Completing the square for a Hulthén potential with exponential terms

(a) A particle in three dimensions has H = −∇² + V with V = −16/(e^r − 1) − e^(−r) − e^(−2r) (ħ²/2m = 1). E₀ is its lowest energy. Bound E₀ from below by factorizing H, and from above by a trial state.
(b) As in (a), with V = −16/(e^r − 1) − 6e^(−r) − e^(−2r).
(c) As in (a), with V = −16/(e^r − 1) − 16e^(−r) − e^(−2r).

Bounds are rounded outwards (lower ones down, upper ones up). Gaps, and the percentages by which bounds miss, come from the rounded numbers as printed.

(a) The ground state has no node, so work among s states. On u = rψ, with u(0) = 0, H acts as −u″ + Vu. Put z = 1 − e^(−r) ∈ (0, 1), so that z′ = 1 − z and V = −16/z + 14 + 3z − z².

For real W(r), integrating ‖u′ + Wu‖² by parts gives H = A†A + U, with A = d/dr + W and U = V + W′ − W² (it is enough to treat u that vanish near r = 0). As A†A ≥ 0, E₀ ≥ inf U, and a number lies under U if the difference can be written with no negative term.

With W = a/z + b, U = −(a² + a)/z² + (−2ab + a − 16)/z + 14 − b² + 3z − z², and inf U is largest near a = −1.00 and b = 8.52. For W = 213/25 − 1/z,
  W′ = 1/z² − 1/z and W² = 1/z² − 426/(25z) + 45369/625
  U = 1/(25z) − 36619/625 + 3z − z²
  z(U + 2317/40) = 1/25 − 3327z/5000 + 3z² − z³ = (z − 1/8)²(5/2 − z) + (1/4)(z − 1/20)² + 1/3200 + 9z/40000 ≥ 0
so E₀ ≥ −2317/40 = −57.925.

Upper bound. The mean energy of any trial state is at least E₀. The state u = z e^(−ar) has ⟨zⁿ⁺¹⟩/⟨zⁿ⟩ = (n + 3)/(2a + n + 3), and kinetic energy a(a + 1). So ⟨H⟩ = a(a + 1) − 16(a + 1) + 14 + 9/(2a + 3) − 6/((a + 2)(2a + 3)), which has a minimum near a = 7.52, and a = 15/2 gives E₀ ≤ 255/4 − 136 + 14 + 1/2 − 2/57 = −13175/228 < −57.7850.

So −57.9250 ≤ E₀ ≤ −57.7850, a gap of 0.24% of the binding energy. Numerically (uncertified) E₀ ≈ −57.78579. On the same scale the lower bound misses it by 0.24%, and the upper by 0.0014%. In the numerical state, ⟨A†A⟩ makes up under 1% of E₀ + 2317/40 and ⟨U + 2317/40⟩ the rest.

(b) Put z = 1 − e^(−r) ∈ (0, 1), so that z′ = 1 − z and V = −16/z + 9 + 8z − z².

With W = a/z + b, U = −(a² + a)/z² + (−2ab + a − 16)/z + 9 − b² + 8z − z², and inf U is largest near a = −1.00 and b = 8.55. For W = 137/16 − 1/z,
  W′ = 1/z² − 1/z and W² = 1/z² − 137/(8z) + 18769/256
  U = 1/(8z) − 16465/256 + 8z − z²
  z(U + 187/3) = 1/8 − 1523z/768 + 8z² − z³ = (z − 1/8)²(2447/384 − z) + (529/384)(z − 25/184)² ≥ 0
so E₀ ≥ −187/3 > −62.3334.

Upper bound. The state u = z e^(−ar) has ⟨zⁿ⁺¹⟩/⟨zⁿ⟩ = (n + 3)/(2a + n + 3), and kinetic energy a(a + 1). So ⟨H⟩ = a(a + 1) − 16(a + 1) + 9 + 24/(2a + 3) − 6/((a + 2)(2a + 3)), which has a minimum near a = 7.57, and a = 38/5 gives E₀ ≤ 1634/25 − 688/5 + 9 + 120/91 − 25/728 < −61.9556.

So −62.3334 ≤ E₀ ≤ −61.9556, a gap of 0.61% of the binding energy. Numerically (uncertified) E₀ ≈ −61.95781. On the same scale the lower bound misses it by 0.61%, and the upper by 0.0036%. In the numerical state, ⟨A†A⟩ makes up under 1% of E₀ + 187/3 and ⟨U + 187/3⟩ the rest.

(c) Put z = 1 − e^(−r) ∈ (0, 1), so that z′ = 1 − z and V = −16/z − 1 + 18z − z².

With W = a/z, U = −(a² + a)/z² + (a − 16)/z − 1 + 18z − z², and inf U is largest near a = −0.485. For W = −1/(2z),
  W′ = 1/(2z²) − 1/(2z) and W² = 1/(4z²)
  U = 1/(4z²) − 33/(2z) − 1 + 18z − z²
  z²(U + 1466/5) = 1/4 − 33z/2 + 1461z²/5 + 18z³ − z⁴ = (1089/4)(z − 1/33)² + z³(18 − z) + 399z²/20 ≥ 0
so E₀ ≥ −1466/5 = −293.2.

With W = a/z + b, U = −(a² + a)/z² + (−2ab + a − 16)/z − b² − 1 + 18z − z², and inf U is largest near a = −1.00 and b = 8.62. For W = 26/3 − 1/z,
  W′ = 1/z² − 1/z and W² = 1/z² − 52/(3z) + 676/9
  U = 1/(3z) − 685/9 + 18z − z²
  z(U + 285/4) = 1/3 − 175z/36 + 18z² − z³ = (z − 1/6)²(21/8 − z) + (361/24)(z − 5/38)² ≥ 0
so E₀ ≥ −285/4 = −71.25.

With W = a/z + b + kz, U = −(a² + a)/z² + (−2ab + a − 16)/z − 2ak − b² + k − 1 + (−2bk − k + 18)z − (k² + 1)z², and inf U is largest near a = −1.00, b = 8.51 and k = 0.879. For W = −1/z + 851/100 + 22z/25,
  W′ = 1/z² − 1/z + 22/25 − 22z/25 and W² = 1/z² − 851/(50z) + 706601/10000 + 9361z/625 + 484z²/625
  U = 1/(50z) − 707801/10000 + 1339z/625 − 1109z²/625
  z(U + 28157/400) = 1/50 − 969z/2500 + 1339z²/625 − 1109z³/625 = (1 − z)[(2116/1225)(z − 49/460)² + 1441z²/30625] + 1/2500 ≥ 0
so E₀ ≥ −28157/400 = −70.3925.

Upper bound. The state u = z e^(−ar) has ⟨zⁿ⁺¹⟩/⟨zⁿ⟩ = (n + 3)/(2a + n + 3), and kinetic energy a(a + 1). So ⟨H⟩ = a(a + 1) − 16(a + 1) − 1 + 54/(2a + 3) − 6/((a + 2)(2a + 3)), which has a minimum near a = 7.66, and a = 23/3 gives E₀ ≤ 598/9 − 416/3 − 1 + 162/55 − 54/1595 < −70.3106.

So −70.3925 ≤ E₀ ≤ −70.3106, a gap of 0.12% of the binding energy. Numerically (uncertified) E₀ ≈ −70.31697. On the same scale the lower bounds −293.2000, −71.2500 and −70.3925 miss it by 317%, 1.3% and 0.11%, and the upper by 0.0091%. In the numerical state, and for the last W, ⟨A†A⟩ makes up under 1% of E₀ + 28157/400 and ⟨U + 28157/400⟩ the rest.